Bosons with frustrated hopping on the lattice of corner-sharing octahedra at fixed chemical potential: moment bootstrap

Each site of the infinite lattice of corner-sharing octahedra (the anion sites of a cubic perovskite) holds any number of bosons, n = b†b. A site has 8 neighbours.
H = Σ_⟨ij⟩ (b_i†b_j + h.c.) + 20 Σ n_i(n_i − 1) − 40 Σ n_i.
Bound e, the lowest energy per site over all particle numbers.

Bounds and proved ranges are rounded outwards (lower ends down, upper ends up). Gaps come from the rounded bounds.

For a first lower bound, dropping (b_i + b_j)†(b_i + b_j) ≥ 0 from every bond leaves 20n(n − 1) − 48n on each site. For n = 0, 1, 2, … this convex function starts 0, −48, −56, −24, 48, so e ≥ −56.

Trial states give the upper bounds −42.43 from a mean-field product with ⟨n⟩ = 1.54 and |⟨b⟩| = 0.85; −42.50 from a product of clusters of 4 sites.

The bootstrap works with the moments of a large periodic lattice's ground state, which stays a ground state when averaged over the space group, complex conjugation and the global phase. Let 1 be a neighbour of site 0, and average over the choices. Then
e = −40⟨n⟩ + 20⟨b†²b²⟩ + 8⟨b₀†b₁⟩.
Minimizing this under constraints that the ground state obeys gives a lower bound. For any operators O, the matrix ⟨O†O′⟩ is positive (positivity), and ⟨[H, O]⟩ = 0 (stationarity). As no O can lower the energy, the matrix G(O, O′) = ½⟨O†[H, O′] + O′†[H, O]⟩ is positive too (stability). For example,
G(b, b) = 40⟨n⟩ − 40⟨b†²b²⟩ − 8⟨b₀†b₁⟩
G(b†, b†) = −40 + 40⟨n⟩ + 40⟨b†²b²⟩ + 8⟨b₀†b₁⟩
G(n, n) = −8⟨b₀†b₁⟩
G(b², b²) = 40⟨b†²b²⟩ − 80⟨b†³b³⟩ − 16⟨b₀†²b₀b₁⟩
G(b†b², b†b²) = −80⟨b†³b³⟩ − 40⟨b†⁴b⁴⟩ − 16⟨b₀†²b₀b₁⟩ − 8⟨b₀†³b₀²b₁⟩
G(b†², b†²) = −80 + 320⟨n⟩ + 440⟨b†²b²⟩ + 80⟨b†³b³⟩ + 32⟨b₀†b₁⟩ + 16⟨b₀†²b₀b₁⟩
G(b, b†b²) = −40⟨b†³b³⟩ − 8⟨b₀†²b₀b₁⟩

The first rung is positivity for the operators 1, b₀², b₀³, and b, b† and n on site 0 and its 8 neighbours. Later rungs add stationarity and stability, which grow with the moments in use, and these groups of operators with their adjoints (not counting any that the first rung has):
hops (16 operators): b_i†b_j, n_j on bonds at site 0
cubics (82 operators): b_i, n_i b_i, n_i b_j, b_i†b_j² on the hops' bonds
pairs (33 operators): b_i², b_i b_j there
quartics (49 operators): b_i†²b_i², b_i†²b_i b_j, n_i n_j there
integers: ⟨O†(n₀ − m)(n₀ − m − 1)O′⟩ is positive, for m = 0…3 and O of degree 2 or less
Each dual certificate is checked in interval arithmetic. Its residual is controlled by a priori bounds ⟨b†ᵏbᵏ⟩ ≤ 2.2, 2.7, 2.1, 0.78, … for k = 1, 2, …, which follow from G(bᵏ, bᵏ) ≥ 0.

Each row keeps the earlier constraints. Where there was a choice, the first column shows the gap that each candidate would leave, and the best was taken. Gaps to −42.50 are relative to the size of the best trial state's hopping energy, which is 2.98.
gap if added | added | moments | largest matrix | e ≥ | gap | seconds (other candidates excluded)
– | first rung | 13 | 10 | −51.21 | 292% | 0.03
– | stationarity and stability | 23 | 10 | −51.21 | 292% | 0.04
hops 153%, cubics 200%, pairs 292%, quartics 156%, integers 185% | hops | 129 | 26 | −47.07 | 153% | 0.1
cubics 139%, pairs 146%, quartics 64%, integers 153%* | quartics | 346 | 75 | −44.40 | 64% | 0.7
cubics 57%, pairs 64%, integers 57% | integers | 346 | 75 | −44.19 | 57% | 0.7
cubics 50%, pairs 57% | cubics | 990 | 75 | −43.99 | 50% | 6
– | pairs | 990 | 75 | −43.99 | 50% | 7
The last rung has 51 stationarity equations. Its gap is 139%* without quartics, 104% without stability, 57% without integers, 57% without cubics, 54% without hops, 51% without stationarity and still 50% without pairs. An asterisk means that the solver stalled short of the optimum, and the entry is the best that was certified with those constraints or some of them.

Some optimal moments of the first and last rungs follow. They are uncertified, and quantities at an optimum use their unrounded values. Extremizing a moment on the last rung, with the energy held below the best trial state's, proves a range for it. A dash marks a first-rung moment that isn't in e, or a range that wasn't calculated.
moment | first rung | last rung | proved range
⟨n⟩ | 1.60 | 1.58 | 1.25 to 1.89
⟨b†²b²⟩ | 0.96 | 1.19 | 0.51 to 1.81
⟨b₀†b₁⟩ | −0.80 | −0.55 | −0.60 to −0.31
⟨n₀n₁⟩ | – | 2.466 | –
⟨b†³b³⟩ | – | 0.058 | –
At the last optimum, G(b, b†b²)² ≤ G(b, b) G(b†b², b†b²) reads 2.48² ≤ 20.3 × 4.96. The density is strictly between 1 and 2, which excludes a Mott insulator of integer filling. In all, −43.99 ≤ e ≤ −42.50. Fitted to the last rung's moments, the operator A ≈ b₀ + 8.99n₀b₀ + 5.41 Σ_j b_j − 1.98n₀ Σ_j b_j − 0.38 Σ_j n_j b_j has ⟨A†A⟩ = 0.0033 before rounding, against 1.6 for its first term alone, so its square is a nearly tight constraint.

With stationarity, stability, hops, quartics and integers added, at other chemical potentials:
coefficient of Σ n | e ≥ | trial state's e | ⟨n⟩
−20 | −20.51 | −20.11 | 0.966 to 1.039
−30 | −30.51 | −30.11 | 0.97 to 1.28
−50 | −62.21 | −60.35 | 1.61 to 2.12
−60 | −81.88 | −80.32 | 1.83 to 2.26